Anticommuting sets for a compass model in a field on an infinite comb

Each site has a spin ½ with Pauli matrices X, Y, Z, and a string is a product of these. H is the sum of h over all shifts of the site numbers by multiples of 2. Enclose the ground-state energy per cell, e₀, for
  (a) h = −2Z₁Z₂ − 2X₁X₃ − Y₁ − Y₂
  (b) h = −3Z₁Z₂ − X₁X₃ − 2X₁ − 2X₂
  (c) h = −2Z₁Z₂ − 4X₁X₃ − X₁ − X₂
  (d) h = X₁X₂ + 3Z₁Z₃ − Z₁ − Z₂

Bounds are rounded outwards (lower ones down, upper ones up). Percentages come from the rounded numbers as printed.

(a) Giving each term its own lowest eigenvalue, e₀ ≥ −6. After averaging the state over shifts, a string and its shifts have the same mean. These terms anticommute:
  Z₁Z₂ with X₁X₃, Y₁, Y₂
  X₁X₃ with Y₁, Z₃Z₄, Y₃
A sum Σ aP of mutually anticommuting strings squares to Σ a², so it is at least −√(Σ a²). Splitting the terms into such groups,
  −Y₁ − 2Z₁Z₂ − 2X₁X₃ ≥ −√(1 + 4 + 4) = −3
  −Y₂ ≥ −1
and e₀ ≥ −4.

Putting a = ⟨P⟩ gives Σ⟨P⟩² ≤ 1 on any such set. These inequalities can be added with weights, even where the sets overlap. The weighted sets
  3 × {Z₁Z₂, Y₂}
  7 × {Z₁Z₂, X₁X₃, Y₁}
add up to 10⟨Z₁Z₂⟩² + 7⟨X₁X₃⟩² + 7⟨Y₁⟩² + 3⟨Y₂⟩² ≤ 10. By Cauchy–Schwarz, with each squared coupling divided by its coefficient in that sum,
  ⟨h⟩² ≤ 10·(4/10 + 4/7 + 1/7 + 1/3) = 304/21,
so e₀ ≥ −3.8048.

For an upper bound, take the state (unnormalized, with Z = 1 on ↑), repeated every two sites:
  6|↑↑⟩ + 4i|↑↓⟩ + (4 + i)|↓↑⟩ + (−2 + 6i)|↓↓⟩ on sites 1 and 2, with ⟨X₁⟩ = 96/109, ⟨Y₁⟩ = 28/109, ⟨Y₂⟩ = 100/109, ⟨Z₁Z₂⟩ = 43/109
A term's mean is the product of its parts' means in the blocks. This gives ⟨h⟩ = −2·(43/109) − 2·(96/109)·(96/109) − 28/109 − 100/109 ≤ −3.5146.

Hence −3.8048 ≤ e₀ ≤ −3.5146, a gap of 8.3% of the trial energy's depth below the spectrum's mean (at 0). A ring of 12 sites gives −3.542 (uncertified).

(b) Term by term, e₀ ≥ −8. These terms anticommute:
  Z₁Z₂ with X₁X₃, X₁, X₂
  X₁X₃ with Z₃Z₄
Grouping the terms,
  −2X₂ − 3Z₁Z₂ ≥ −√(4 + 9) = −√13
  −2X₁ − X₁X₃ ≥ −3 (term by term)
and e₀ ≥ −3 − √13 ≥ −6.6056.

The weighted sets
  2 × {Z₁Z₂, X₁}
  2 × {Z₁Z₂, X₂}
  1 × {Z₁Z₂, X₁X₃}
add up to 5⟨Z₁Z₂⟩² + ⟨X₁X₃⟩² + 2⟨X₁⟩² + 2⟨X₂⟩² ≤ 5. By Cauchy–Schwarz,
  ⟨h⟩² ≤ 5·(9/5 + 1 + 4/2 + 4/2) = 34,
so e₀ ≥ −√34 ≥ −5.8310.

For an upper bound, take the state, repeated every two sites:
  5|↑↑⟩ + 3|↑↓⟩ + 3|↓↑⟩ + 5|↓↓⟩ on sites 1 and 2, with ⟨X₁⟩ = ⟨X₂⟩ = 15/17, ⟨Z₁Z₂⟩ = 8/17
This gives ⟨h⟩ = −3·(8/17) − (15/17)·(15/17) − 2·(15/17) − 2·(15/17) = −1653/289 ≤ −5.7197.

Hence −5.8310 ≤ e₀ ≤ −5.7197, a gap of 1.9% of the trial energy's depth below the spectrum's mean (at 0). A ring of 12 sites gives −5.722.

(c) Term by term, e₀ ≥ −8. Grouping the terms,
  −2Z₁Z₂ − 4X₁X₃ ≥ −√(4 + 16) = −2√5
  −X₁ − X₂ ≥ −2 (term by term)
and e₀ ≥ −2 − 2√5 ≥ −6.4722.

The weighted sets
  1 × {Z₁Z₂, X₁}
  1 × {Z₁Z₂, X₂}
  4 × {Z₁Z₂, X₁X₃}
add up to 6⟨Z₁Z₂⟩² + 4⟨X₁X₃⟩² + ⟨X₁⟩² + ⟨X₂⟩² ≤ 6. By Cauchy–Schwarz,
  ⟨h⟩² ≤ 6·(4/6 + 16/4 + 1 + 1) = 40,
so e₀ ≥ −2√10 ≥ −6.3246.

For an upper bound, take the state, repeated every two sites:
  5|↑↑⟩ + 4|↑↓⟩ + 4|↓↑⟩ + 5|↓↓⟩ on sites 1 and 2, with ⟨X₁⟩ = ⟨X₂⟩ = 40/41, ⟨Z₁Z₂⟩ = 9/41
This gives ⟨h⟩ = −2·(9/41) − 4·(40/41)·(40/41) − 40/41 − 40/41 ≤ −6.1975.

Hence −6.3246 ≤ e₀ ≤ −6.1975, a gap of 2.1% of the trial energy's depth below the spectrum's mean (at 0). A ring of 12 sites gives −6.201.

(d) Term by term, e₀ ≥ −6. These terms anticommute:
  X₁X₂ with Z₁Z₃, Z₁, Z₂
  Z₁Z₃ with X₃X₄
Grouping the terms,
  X₁X₂ + 3Z₁Z₃ ≥ −√(1 + 9) = −√10
  −Z₁ − Z₂ ≥ −2 (term by term)
and e₀ ≥ −2 − √10 ≥ −5.1623.

The weighted sets
  1 × {X₁X₂, Z₁}
  1 × {X₁X₂, Z₂}
  3 × {X₁X₂, Z₁Z₃}
add up to 5⟨X₁X₂⟩² + 3⟨Z₁Z₃⟩² + ⟨Z₁⟩² + ⟨Z₂⟩² ≤ 5. By Cauchy–Schwarz,
  ⟨h⟩² ≤ 5·(1/5 + 9/3 + 1 + 1) = 26,
so e₀ ≥ −√26 ≥ −5.0991.

For an upper bound, start from the uniform mixture with Z₂ = 1, Z₁Z₃ = −1, repeated every two sites. With c = cos θ and s = sin θ, U = exp(iθG/2) has U†PU = cP + i·sPG if P anticommutes with G. Apply U, with all its repeats, for
  G = X₁Y₂, c₁ = 40/41, s₁ = 9/41
Only products of the fixed strings have nonzero means in the starting state, so ⟨X₁X₂⟩ = −s₁ = −9/41, ⟨Z₁Z₃⟩ = −c₁² = −1600/1681, ⟨Z₁⟩ = 0, ⟨Z₂⟩ = c₁ = 40/41. This gives ⟨h⟩ = −9/41 + 3·(−1600/1681) − 40/41 = −6809/1681 ≤ −4.0505.

Hence −5.0991 ≤ e₀ ≤ −4.0505, a gap of 26% of the trial energy's depth below the spectrum's mean (at 0). A ring of 12 sites gives −4.073.